Inner projections for two electrons on a sphere, with truncated Coulomb repulsion

Two electrons on the surface of a sphere in ℝ³ have H = −½(∇₁² + ∇₂²) + V, with V = 3/(1 + r) along the chord r, for unit radius. E is the lowest level of symmetry ¹P°, whose states are functions of r times z₁ + z₂.

Bounds are rounded outwards (lower ones down, upper ones up). Gaps come from the printed numbers.

Write the state as f(r) times the free state with orbital momenta 0 and 1. On f, H = 1 + K + V, and means ⟨…⟩ have the weight r(4 − r²) on [0, 2]. Here Krᵏ = ¼k(k + 4) rᵏ − k² rᵏ⁻², so Kr² = −4 + 3r² and Kr³ = −9r + (21/4)r³. Its levels are 0, 3, 8, … ⟨Krᵏ⟩ = 0 and ⟨r⟩ = 16/15 give ⟨r²⟩ = 4/3, ⟨r³⟩ = 64/35, ⟨r⁴⟩ = 8/3, ⟨r⁵⟩ = 256/63, ⟨r⁶⟩ = 32/5 and ⟨r⁷⟩ = 1024/99.

Schwarz's inequality gives V ≥ |g⟩⟨g|/⟨g²/V⟩ for any g. Choosing g = (K − ε)f makes this weaker repulsion solvable: it lifts as many of K's levels above ε as the quadratic form G = ⟨fg⟩ + ⟨g²/V⟩ has negative directions. Try f = 1, with Kf = 0 and 1/V = (1 + r)/3:
⟨(1 + r)f²⟩ = ⟨1 + r⟩ = 1 + 16/15 = 31/15.
So G = (31/45)ε² − ε, negative from 0 to 1.452. Hence E − 1 ≥ 1.451.

At ε = 1.489, one level must be lifted:
f = 1 + 0.24r² − 0.056r³
g = −2.449 + 0.504r + 0.36264r² − 0.210616r³
⟨fg⟩ ≈ ⟨−2.449 + 0.504r − 0.22512r² + 0.047488r³ + 0.0588096r⁴ − 0.07085568r⁵ + 0.0117945r⁶⟩ ≈ −2.18034
⟨g²/V⟩ ≈ ⟨1.9992 + 1.176336r − 1.330262r² − 0.04168548r³ + 0.4387817r⁴ − 0.07784958r⁵ − 0.03613216r⁶ + 0.01478637r⁷⟩ ≈ 2.17949.
G ≈ −0.00085 < 0, so E − 1 ≥ 1.489. Bazley's projection on 1, 2, 4, 8 and 16 of K's eigenfunctions gives 1.451, 1.4833, 1.4895, 1.49047 and 1.4905657.

Building f from the first n of 1, r², r³, …, with Rayleigh–Ritz in the same, encloses E − 1. Gaps are relative to V's shift of this level, about 1.49.
n | lower | upper | gap | time
2 | 1.4833 | 1.4922 | 0.60% | 10 ms
3 | 1.4895 | 1.4907 | 0.081% | 10 ms
4 | 1.49044 | 1.49059 | 0.010% | 10 ms
6 | 1.4905718 | 1.4905733 | 0.00010% | 30 ms
8 | 1.490573220 | 1.490573233 | 8.7×10⁻⁷% | 40 ms
So 2.490573220 ≤ E ≤ 2.490573233.